Cluster expansion of a lattice gas on the strained honeycomb lattice: how to share the energy among clusters

The infinite strained honeycomb lattice has sites (0,0), (0,2), repeated with periods (1,3) and (−1,3), with metric R² = 4x² + y². Each site has an occupation n = 0 or 1, and H = Σ V nᵢnⱼ + Σ W nᵢnⱼnₖ + Σ Y nᵢnⱼnₖnₗ − Σ μ nᵢ, counting each pair once, with couplings labelled by symmetry class. W acts on every image of the triangle (1,−1), (0,0), (0,2) (2 per site). Y acts on every image of the 4-site cluster (−1,−1), (1,−1), (0,0), (0,2) (1 per site).

class | R² | example | pairs per site
1 | 4 | (0,0) to (0,2) | 1/2
2 | 5 | (1,−1) to (0,0) | 1
4 | 16 | (0,0) to (2,0) | 1

Bound the ground-state energy per site, E₀, for (V₁, V₂, V₄, W, Y, μ) = (3, 3, 1, −1, 1, 7), (5, 1, 1, 1, −1, 9) and (4, 1, 1, 1, −1, 9).

With spatial averages θ = ⟨n⟩, P = ⟨nᵢnⱼ⟩, T = ⟨nᵢnⱼnₖ⟩ and U = ⟨nᵢnⱼnₖnₗ⟩, the energy per site is E = (1/2)V₁P₁ + V₂P₂ + V₄P₄ + 2WT + YU − μθ. If a cluster's energy ε averages to E over its symmetry images, then E₀ ≥ min ε. Equal shares divide each coefficient by the number of such terms in the cluster. Optimized shares, from a linear program, move weight between terms that are congruent under the lattice's symmetries. Consistent marginals also allow differences of congruent products that are not in H, which average to zero too. Every bound is checked exactly on all states. The clusters need not be nested, and a site's letter also stands for its value.

sites | cluster | terms in θ, P₁, P₂, P₄, T, U | states up to symmetry
4 | a (−1,−1), b (1,−1), c (0,0), d (0,2) | 4, 1, 2, 1, 2, 1 | 12
6 | a (−1,−1), b (1,−1), c (0,0), d (0,2), e (−1,3), f (1,3) | 6, 1, 4, 2, 4, 2 | 24
8 | a (1,−3), b (1,−1), c (0,0), d (2,0), e (0,2), f (2,2), g (1,3), k (1,5) | 8, 4, 4, 2, 8, 2 | 88
10 | a (−1,−1), b (1,−1), c (3,−1), d (0,0), e (2,0), f (0,2), g (2,2), k (−1,3), l (1,3), m (3,3) | 10, 2, 8, 6, 8, 4 | 288
12 | a (1,−3), b (−1,−1), c (1,−1), d (3,−1), e (0,0), f (2,0), g (0,2), k (2,2), l (−1,3), m (1,3), o (3,3), p (1,5) | 12, 4, 8, 6, 12, 6 | 1120

The 4-site cluster can be checked by hand. The table below lists its states up to symmetry, with their sums of the terms in θ, P₁, P₂, P₄, T, U, and their energies.
For (3, 3, 1, −1, 1, 7), equal shares for (θ, P₁, P₂, P₄, T, U) are (−7/4, 3/2, 3/2, 1, −1, 1), which gives ε₁ ≥ −17/4. Adding (5/4)d − (13/12)c − (1/12)(a + b), which averages to 0, gives ε₁′ ≥ −19/6.
For (5, 1, 1, 1, −1, 9), equal shares are (−9/4, 5/2, 1/2, 1, 1, −1), which gives ε₂ ≥ −23/4. Adding −(17/20)d − (29/20)c + (23/20)(a + b), which averages to 0, gives ε₂′ ≥ −43/10.
For (4, 1, 1, 1, −1, 9), equal shares are (−9/4, 2, 1/2, 1, 1, −1), which gives ε₃ ≥ −23/4. Adding −(11/20)d − (27/20)c + (19/20)(a + b), which averages to 0, gives ε₃′ ≥ −22/5.

abcd | sums of its terms | 4ε₁ | 6ε₁′ | 4ε₂ | 10ε₂′ | 4ε₃ | 10ε₃′
0000 | 0, 0, 0, 0, 0, 0 | 0 | 0 | 0 | 0 | 0 | 0
0001 | 1, 0, 0, 0, 0, 0 | −7 | −3 | −9 | −31 | −9 | −28
0010 | 1, 0, 0, 0, 0, 0 | −7 | −17 | −9 | −37 | −9 | −36
0011 | 2, 1, 0, 0, 0, 0 | −8 | −11 | −8 | −43 | −10 | −44
0100 | 1, 0, 0, 0, 0, 0 | −7 | −11 | −9 | −11 | −9 | −13
0101 | 2, 0, 0, 0, 0, 0 | −14 | −14 | −18 | −42 | −18 | −41
0110 | 2, 0, 1, 0, 0, 0 | −8 | −19 | −16 | −43 | −16 | −44
0111 | 3, 1, 1, 0, 1, 0 | −13 | −19 | −11 | −39 | −13 | −42
1100 | 2, 0, 0, 1, 0, 0 | −10 | −16 | −14 | −12 | −14 | −16
1101 | 3, 0, 0, 1, 0, 0 | −17 | −19 | −23 | −43 | −23 | −44
1110 | 3, 0, 2, 1, 0, 0 | −5 | −15 | −19 | −39 | −19 | −42
1111 | 4, 1, 2, 1, 2, 1 | −10 | −15 | −14 | −35 | −16 | −40

For (3, 3, 1, −1, 1, 7), take vacancies only where 3x − y ≡ 0, 1 mod 9 (6-site cell). Its moments (θ, P₁, P₂, P₄, T, U) are (2/3, 1/3, 1/3, 1/3, 1/6, 0), so E₀ ≤ −19/6. The table gives a lowest state of each cluster under equal shares, and its lower bounds. Gaps, in brackets, are relative to the ordering energy (a uniformly random configuration’s energy minus this one’s), −37/16 + 19/6 = 41/48. Consistent marginals gain nothing over optimized shares on these clusters.

sites | lowest state | equal | optimized
4 | 1101 | −17/4 (127%) | −19/6
6 | 110011 | −11/3 (59%) | −19/6
8 | 10110111 | −15/4 (68%) | −19/6
10 | 1011100111 | −73/20 (57%) | −19/6
12 | 110101101011 | −47/12 (88%) | −19/6

So E₀ = −19/6. On 4 sites equal shares pick 1101, which, averaged over the cluster's symmetries, gives ⟨c⟩ = 0 but ⟨d⟩ = 1, although these are congruent.

For (5, 1, 1, 1, −1, 9), take vacancies only at (2,−4), (1,−1), (3,−1), (0,0), (4,2), (1,3), (3,3), (2,6), with periods (3,9), (−3,9) (18-site cell). Its moments are (5/9, 1/9, 2/9, 2/9, 0, 0), so E₀ ≤ −77/18. Gaps, in brackets, are relative to the ordering energy, −51/16 + 77/18 = 157/144. Consistent marginals gain nothing over optimized shares on these clusters.

sites | lowest state | equal | optimized
4 | 1101 | −23/4 (135%) | −43/10 (2.0%)
6 | 110111 | −6 (158%) | −43/10 (2.0%)
8 | 10011001 | −9/2 (20%) | −43/10 (2.0%)
10 | 1110110111 | −181/30 (161%) | −43/10 (2.0%)
12 | 110101101011 | −23/4 (135%) | −43/10 (2.0%)

So −43/10 ≤ E₀ ≤ −77/18.

For (4, 1, 1, 1, −1, 9), take vacancies only where 6x + y ≡ 0, 3, 11, 14, 15, 23 mod 24 (16-site cell). Its moments are (5/8, 1/4, 1/4, 1/2, 0, 0), so E₀ ≤ −35/8. Gaps, in brackets, are relative to the ordering energy, −53/16 + 35/8 = 17/16. Consistent marginals gain nothing over optimized shares on these clusters.

sites | lowest state | equal | optimized
4 | 1101 | −23/4 (129%) | −22/5 (2.4%)
6 | 110111 | −6 (153%) | −22/5 (2.4%)
8 | 10111101 | −19/4 (35%) | −22/5 (2.4%)
10 | 1110110111 | −181/30 (156%) | −22/5 (2.4%)
12 | 110101101011 | −23/4 (129%) | −22/5 (2.4%)

So −22/5 ≤ E₀ ≤ −35/8.

The linear programs for the two largest clusters took 0.1 s on 10 sites and 0.4 s on 12 sites.